Certified correlations of the spin-1 Heisenberg ladder with unequal diagonals

Each cell n ∈ ℤ has spins aₙ and bₙ of length 1 (ħ = 1), and

H = Σₙ [aₙ·aₙ₊₁ + bₙ·bₙ₊₁ + 0.5 aₙ·bₙ + 0.25 aₙ·bₙ₊₁ + 0.75 bₙ·aₙ₊₁].

Bound the mean of O = aₙ·aₙ₊₁, averaged over n, in every ground state, and then other correlations.

Bounds are rounded outwards (lower ones down, upper ones up). Widths come from the printed bounds.

The spectrum of O runs from −2 to 1. A matrix-product state of bond dimension χ = 48 has energy at most U = −3.1932 per cell. A ground state of H is a trial state for H + tΣₙO, so if that operator's energy is at least L(t), then t⟨O⟩ ≥ L(t) − U.

For t = 2, that operator is the sum of the translates of

K = 1.5 a₁·a₂ + 1.5 a₂·a₃ + 0.5 b₁·b₂ + 0.5 b₂·b₃ + 0.4 a₁·b₁ − 0.2 a₂·b₂ + 0.3 a₃·b₃ + 0.25 a₂·b₃ + 0.55 b₁·a₂ + 0.2 b₂·a₃.

The lowest sectors of K begin at −6.147 for total spin 0, −6.200 for 1 and −6.222 for 2. So ⟨O⟩ ≥ (−6.222 + 3.1932)/2 ≥ −1.515.

For t = −1, take

K = 0.45 b₁·b₂ + 0.55 b₂·b₃ + 0.1 a₁·b₁ + 0.1 a₂·b₂ + 0.3 a₃·b₃ + 0.25 a₁·b₂ + 0.1 b₁·a₂ + 0.65 b₂·a₃.

The lowest sectors of K begin at −2.048 for total spin 1, −2.078 for 2 and −2.074 for 3. So ⟨O⟩ ≤ (−2.078 + 3.1932)/(−1) ≤ −1.115.

Averaged over translations, any state's density matrix on the consecutive sites a₁, b₁, a₂, b₂, a₃, b₃, a₄ (written a₁…a₄) has equal marginals on its first and last five spins. Minimizing the energy over all such matrices, at round values of t picked with hindsight from the optimization below, gives:

t | L(t) | ⟨O⟩
−2 | −2.834 | ≤ −0.179
−1 | −2.063 | ≤ −1.130
−0.5 | −2.687 | ≤ −1.012
2 | −6.204 | ≥ −1.506
5 | −10.618 | ≥ −1.485
10 | −18.068 | ≥ −1.488

With t optimized for each side, and shown rounded, the interval closes as follows. Each row rests on separate certificates, which are not printed. At infinite t, H drops out, which leaves a bound on O alone, such as an end of its spectrum. Widths are fractions of the operator's spectral range.

best cluster tried of each length, by L(0) | L(0) | best t (lower, upper) | ⟨O⟩ | width | time
a₁…b₂ | −4.230 | ∞, −1.015 | −2 to −0.705 | 43% | 0.06 s
a₁…a₃ | −3.734 | ∞, −0.998 | −1.501 to −0.847 | 22% | 0.1 s
a₁…b₃ | −3.372 | 6.1, −1.006 | −1.487 to −1.128 | 12% | 0.2 s
a₁…a₄ | −3.360 | 5.45, −0.966 | −1.485 to −1.131 | 12% | 0.9 s

Without any U, a₁…a₄ allows −1.501 to 1; with U = −2.49999 (χ = 1), −1.501 to −0.447; with U = −2.846 (χ = 2), −1.501 to −0.785; with U = −3.126 (χ = 4), −1.495 to −1.063; with U = −3.165 (χ = 8), −1.490 to −1.102.

The same method bounds other means. The last two columns, from the density matrix that gives L(0) and from the trial state, are uncertified.

operator | spectral range | proved on a₁…a₄ | width | at L(0) | trial state
aₙ·aₙ₊₁ | 3 | −1.485 to −1.131 | 12% | −1.372 | −1.296
aₙ·bₙ | 3 | 0.348 to 1 | 22% | 0.898 | 0.885
aₙ·bₙ₊₁ | 3 | −1.330 to −0.212 | 37% | −0.924 | −0.796
bₙ·aₙ₊₁ | 3 | −1.523 to −0.423 | 37% | −1.112 | −1.126
(aₙ·bₙ)² | 3 | 1 to 1.297 | 9.9% | 1.005 | 1.006
(bₙ·aₙ₊₁)² | 3 | 1.477 to 2.778 | 43% | 2.114 | 2.134
bₙ·aₙ₊₂ | 3 | 0.384 to 1 | 21% | 0.899 | 0.877
aₙ·aₙ₊₂ | 3 | 0.504 to 1 | 17% | 0.983 | 0.811
aₙ·bₙ₊₂ | 3 | −0.064 to 1 | 35% | 0.899 | 0.666

These averages over n have consequences. The spins aₙ and aₙ₊₁ are entangled for at least some n, as −1.131 < −1, the limit for separable states. The term 0.5 aₙ·bₙ has a positive mean energy, at least 0.174. The sign of ⟨aₙ·bₙ₊₂⟩ stays open.